An image state above a dielectric film

A film of thickness d = 20 and permittivity 11/9 lies on a substrate of permittivity 11/3, so v = 0.025/z + 0.12375Σ (−0.05)ⁿ⁻¹/(z + 20n) over n ≥ 1. In atomic units H = −½ d²/dz² + V on the continuum z > 0, with a hard wall at 0 and V = −v. Enclose E, the second level.

Bounds are rounded outwards (lower ones down, upper ones up), and coefficients so as to raise the parabola. Gaps and percentages come from the printed numbers.

Near 0, v ≈ 0.025/z + 0.006038, and far out v ≈ (1/7)/z − (110/49)/z². Since V ≥ −(1/7)/z, the Coulomb level with one node, n = 2, gives E ≥ −(1/7)²/(2·2²) = −1/392. V is concave in z², so it lies below the parabola −0.001641 + 0.00000004148z² that touches at z = 110. Its frequency is ω = √0.00000008296, so E ≤ −0.001641 + 3.5ω ≤ −0.000632.

Some values, each from the unrounded v:
z | z·v | V | parabola
2 | 0.0360 | −0.0180 | −0.00164
8 | 0.0594 | −0.00742 | −0.00164
20 | 0.0849 | −0.00424 | −0.00162
40 | 0.105 | −0.00261 | −0.00157
60 | 0.114 | −0.00190 | −0.00149
80 | 0.120 | −0.00150 | −0.00138
100 | 0.124 | −0.00124 | −0.00123
200 | 0.133 | −6.63e-4 | 1.82e-5
400 | 0.137 | −3.44e-4 | 0.00500

Temple's E ≥ ⟨H⟩ − variance/(ρ − ⟨H⟩) needs a floor ρ under all but two levels. Counting nodes in a staircase below V gives ρ = −0.000645.

Lehmann's and Ritz's bounds from z (1 + (α − 0.025)z)exp(−αz), with a geometric sequence of α chosen afresh in each row. The moments (uncertified) are Ritz's, and the variance is that of the mixture with the highest Temple bound. Gaps are relative to the binding at the best upper bound.
functions | first α | ratio | ⟨z⟩ | ⟨v⟩ | variance | lower | upper | gap/binding | seconds, given the α
2 | 0.039 | 1.5 | 80.6 | 0.00189 | 2.4e-9 | −0.0011391 | −0.0011341 | 0.0044 | 0.01
3 | 0.039 | 1.5 | 81.7 | 0.00185 | 1.7e-10 | −0.00113513 | −0.00113477 | 3.2e-4 | 0.01
4 | 0.03 | 1.2 | 81.0 | 0.00186 | 2.1e-11 | −0.001134994 | −0.001134962 | 2.8e-5 | 0.02
6 | 0.03 | 1.2 | 80.9 | 0.00186 | 7.1e-14 | −0.00113496874 | −0.00113496861 | 1.1e-7 | 0.02

So −0.00113496874 ≤ E ≤ −0.00113496861. Half of the variance comes from z < 10 with two functions, and from z < 29 with 6. Relative to the binding energy, the earlier lower bound falls short of the best upper one by 125% (Coulomb). The state is bound by about 30.9 meV, 4.3 nm above the wall on average.

Varying d:
d | parabola | lower | upper
7 | −0.000743 | −0.0015729 | −0.0015728
14 | −0.000676 | −0.0012832 | −0.0012831
20 | −0.000632 | −0.0011350 | −0.0011349
28 | −0.000584 | −0.0010000 | −0.0009999
56 | −0.000473 | −0.0007468 | −0.0007467